Quantum Max Cut on a graph with 13 vertices and 17 edges

On 13 qubits, hᵢⱼ = (1 − SWAPᵢⱼ)/2 projects on a singlet. Bound the top eigenvalue λ of Σ hᵢⱼ over the 17 edges 1–2, 1–3, 2–3, 2–7, 3–4, 4–5, 4–6, 5–6, 6–7, 7–8, 7–10, 7–11, 7–13, 8–9, 9–10, 11–12, 12–13.

Bounds are rounded outwards (lower ones down, upper ones up). Percentages come from the printed bounds, and the share of λ that the matching achieves is rounded down.

Any state's score bounds λ from below. A maximum cut, {1,2,4,6,8,10,11,13} | {3,5,7,9,12}, misses 1–2, 4–6, and scores 15/2 as a product state. Singlets on the matching 1–2, 3–4, 5–6, 7–13, 8–9, 11–12 leave 1/4 on the other edges, and score 6 + 11/4 = 8.75.

From above, a star of d edges has Σh ≤ (d+1)/2, so the positive parts of 2⟨h⟩ − 1 form a fractional matching. Its dual, yᵢ + yⱼ ≥ 1 with y = 1 on {7,9,12} and 1/2 on {1…6} (0 elsewhere), gives λ ≤ (17 + 6)/2 = 11.5.

Squares of Hermitian operators are nonnegative, and expand by h² = h and {hᵢⱼ, hᵢₖ} = (hᵢⱼ + hᵢₖ − hⱼₖ)/2. Images are under the 16 symmetries generated by (1 5)(2 6)(3 4), (11 13), (8 10) and (8 11)(9 12)(10 13).
  (7 − 2(h₂,₇ + h₆,₇ + h₇,₈ + h₇,₁₀ + h₇,₁₁ + h₇,₁₃))² ≤ 49 − 14(h₂,₇ + h₆,₇ + h₇,₈ + h₇,₁₀ + h₇,₁₁ + h₇,₁₃) (non-edges dropped), weight 3
  (3 − 2(h₈,₉ + h₉,₁₀))² = 9 − 6(h₈,₉ + h₉,₁₀) − 2h₈,₁₀, weight 7, 2 images
  (3 − 2(h₁,₂ + h₁,₃ + h₂,₃))² = 9 − 6(h₁,₂ + h₁,₃ + h₂,₃), weight 7, 2 images
The weighted sum is ≥ 0, with constant 3×49 + 2×7×9 + 2×7×9 = 399. Dropping non-edges, each coefficient of −h should reach 42:
  1–2, 5–6: 7×6 = 42
  1–3, 4–5: 7×6 = 42
  2–3, 4–6: 7×6 = 42
  2–7, 6–7: 3×14 = 42
  3–4: 0, short by 42
  7–8, 7–10, 7–11, 7–13: 3×14 = 42
  8–9, 9–10, 11–12, 12–13: 7×6 = 42
Since h ≤ 1, λ ≤ (399 + 42)/42 = 10.5.

Diagonalization certifies 10.0938 ≤ λ ≤ 10.0939. Measured from the lower end, the stars are 14% off and these squares 4.0%. At level k of a hierarchy, a semidefinite program finds the best sum of squares of degree-k polynomials in Paulis or swaps:
  Pauli level 1 (25 moments): λ ≤ 14.6804, 45% off
  swap level 1 (387 moments, 0.2 s): λ ≤ 10.1909, 0.96% off
  Pauli level 2 (387 moments, 0.4 s): λ ≤ 10.1215, 0.27% off
  swap level 1 plus products of two edges (915 moments, 2 s): λ ≤ 10.0950, 0.012% off

Uncertified ⟨h⟩ at swap level 1 (in brackets, the top eigenstate), for one edge of each symmetry class: 0.83 (0.91) on 1–2, 0.35 (0.30) on 1–3, 0.30 (0.26) on 2–3, 0.52 (0.47) on 2–7, 0.93 (0.97) on 3–4, 0.57 (0.57) on 7–8, 0.74 (0.74) on 8–9.

Total spin 13/2 scores 0. For each lower total spin S, the top eigenvalue, and its bound from swap level 1 with ⟨hS²⟩ = S(S+1)⟨h⟩ imposed:
  S = 11/2, irrep [12,1], dimension 13 − 1 = 12: x/2 ≈ 3.656, where x⁴ − 14x³ + 61x² − 92x + 26 = 0; bound 3.656
  S = 9/2, irrep [11,2], dimension 78 − 13 = 65: 5.871; bound 5.954
  S = 7/2, irrep [10,3], dimension 286 − 78 = 208: 7.370; bound 7.675
  S = 5/2, irrep [9,4], dimension 715 − 286 = 429: 8.704; bound 9.107
  S = 3/2, irrep [8,5], dimension 1287 − 715 = 572: 9.730; bound 9.994
  S = 1/2, irrep [7,6], dimension 1716 − 1287 = 429: 10.094; bound 10.172
Only S = 1/2 has a bound reaching λ.

By the printed squares alone, the matching achieves 8.75/10.5 ≥ 83.3% of λ.